³⁵Cl in the d5/2–s1/2–d3/2 shell model with pairing and quadrupole forces, spin 7/2

³⁵Cl is modelled as nine protons and ten neutrons outside an inert ¹⁶O core, in the finite basis of the orbits 0d5/2, 1s1/2 and 0d3/2 at ε = 0, 0.9 and 5.1 MeV. They interact only through isovector pairing of time-reversed states, with G = 0.8 MeV (so that a J = 0 pair in one orbit gains (j + ½)G), and the force −0.2 MeV·(r₁r₂/b²)² P₂(cos θ₁₂) between distinct nucleons, for oscillator orbitals of length b. Bound E, the lowest of the 368 levels with spin I = 7/2.

Bounds are rounded outwards (lower ones down, upper ones up). Gaps come from the printed numbers, and each set of other percentages is rounded to sum to 100%, counting any unlisted rest.

Diagonal elements of the interaction V, in MeV:
d5/2–d5/2, J = 0…5: −2.96, −0.37, −0.06, 0.23, 0.28, −0.20
d5/2–s1/2, J = 2, 3: 0.08, −0.40 (T = 0) and −0.08, 0.40 (T = 1)
d5/2–d3/2, J = 1…4: −0.43, 0.15, 0.22, −0.20 (T = 0) and −0.35, −0.04, 0.40, −0.08 (T = 1)
s1/2–s1/2, J = 0, 1: −0.80, 0
s1/2–d3/2, J = 1, 2: −0.40, −0.08 (T = 0) and 0.40, 0.08 (T = 1)
d3/2–d3/2, J = 0…3: −2.09, −0.10, 0.29, −0.10
Between J = 0 pairs in d5/2, s1/2, d3/2, V ≈ [−2.96, −2.08, −2.13; −2.08, −0.80, −1.70; −2.13, −1.70, −2.09].

Average over all determinants of protons (d5/2)⁶ (s1/2)² (d3/2)¹, neutrons (d5/2)⁶ (s1/2)² (d3/2)². Pair counts times means of the unrounded V, isospin 0 then 1, are 21·(−0.080) + 45·(−0.048) for d5/2–d5/2, 12·(−0.200) + 36·0.200 for d5/2–s1/2, 9·(−0.035) + 27·0.035 for d5/2–d3/2, 3·0 + 3·(−0.800) for s1/2–s1/2, 3·(−0.200) + 9·0.200 for s1/2–d3/2 and 1.25·(−0.098) + 1.75·(−0.103) for d3/2–d3/2. With Σε = 18.9, this centroid, taken without regard to spin, is 18.99.

H is the sum over 171 pairs of V + (ε₁ + ε₂)/18, whose lowest eigenvalues, with their (J, T), are at least −5.878 (0, 1), −1.144 (1, 0), −0.857 (3, 0) and −0.769 (2, 1). So E ≥ 171·(−5.878) ≥ −1005.14. By Sasaki's bound one pair state holds at most (19 − 1)/2 = 9 pairs, so filling the multiplets gives E ≥ 27·(−5.878) + 27·(−1.144) + 63·(−0.857) + 54·(−0.769) ≥ −285.12.

Minimizing ⟨H⟩ over two-body density matrices that obey necessary conditions gives a lower bound. Coupled to good angular momentum, the matrix has 63 entries, with ⟨I²⟩ = 63/4 (which fixes the spin only on average) and ⟨T²⟩ ≥ 3/4. D, Q and G require ⟨O†O⟩ ≥ 0 for O = aa, a†a† and a†a, and T1 and T2 require ⟨O†O + OO†⟩ ≥ 0 for a†a†a† and a†a†a, in blocks labelled by the rank and isospin of O. Where a row's optimum clearly violates a block not yet imposed, one is named.
conditions | blocks, largest size | E ≥ | gap | violated eigenvalue | time
D | 10, 5 | −591.51 | 10050% | G(1, 0): −27 | 30 ms
DQ | 20, 5 | −3.21 | 358% | G(1, 0): −0.72 | 60 ms
DG | 22, 8 | 8.67 | 162% | Q(1, 0): −0.18 | 80 ms
DQG | 32, 8 | 12.51 | 99% | T2(3/2, 1/2): −0.11 | 0.1 s
+T1 | 45, 22 | 12.51 | 99% | T2(3/2, 1/2): −0.11 | 0.2 s
+T2 | 60, 66 | 14.75 | 62% | – | 1 s
From above, diagonalization (995 states, 0.3 s) gives 18.51. So 14.75 ≤ E ≤ 18.51 MeV, with the lower bound from the +T2 row, whose own certificate isn't printed. Gaps to that upper bound are shares of 6.07 MeV, the depth of V's lowest eigenvalue.

In the trial state, the DQG certificate's squares make up its gap of 6.00 MeV (G 88%, Q 12%). Of its 12 G blocks, these matter most. Listed, from unrounded values, are the lowest eigenvalue at the DQ optimum, the MeV lost if the block is dropped, its squares' value in the trial state, and the main transitions in its leading square.
block | eigenvalue | loss | value | transitions
(1, 0) | −0.72 | 1.9 | 1.30 | 71% d3/2→d5/2, 9% s1/2→s1/2, 8% d5/2→d3/2
(3, 0) | −0.69 | 0.89 | 2.92 | 40% s1/2→d5/2, 28% d3/2→d3/2, 25% d5/2→s1/2
(2, 0) | −0.70 | 0.78 | 0.80 | 68% d3/2→d5/2, 10% d5/2→d3/2, 7% s1/2→d5/2
(1, 1) | −0.27 | 0.14 | 0.24 | 67% d3/2→d5/2, 20% d5/2→d5/2, 8% s1/2→s1/2

The orbits' occupations (uncertified), and the number of pairs in the fullest J = 0 isotriplet:
optimum | d5/2 | s1/2 | d3/2 | pairs
DQ | 9.80 | 3.04 | 6.15 | 8.44
DQG | 11.14 | 3.54 | 4.32 | 3.80
+T1 | 11.14 | 3.54 | 4.33 | 3.81
+T2 | 11.24 | 3.62 | 4.14 | 3.36
diagonalization | 11.83 | 3.85 | 3.32 | 3.03

The lowest level of each of these spins, with the same H, has these two lower bounds and upper bound:
I | DQG | +T2 | E ≤
1/2 | 10.72 | 11.89 | 16.26
3/2 | 11.01 | 12.37 | 14.45
5/2 | 11.57 | 13.33 | 17.30
7/2 | 12.51 | 14.75 | 18.51
9/2 | 13.94 | 16.62 | 20.61
11/2 | 15.95 | 18.98 | 23.78
13/2 | 18.61 | 21.84 | 25.38
These figures can't order I = 1/2 or 5/2 against I = 3/2. Above the I = 3/2 level, I = 7/2 lies at 0.30 to 6.14, I = 9/2 lies at 2.17 to 8.24 and I = 11/2 lies at 4.53 to 11.41 MeV, and I = 13/2 lies above it too. A mixture of the I = 3/2 and 13/2 trial states has the same ⟨I²⟩ as I = 7/2 and an energy of at most 17.37, so no further positivity condition could lift that spin's bound above that energy.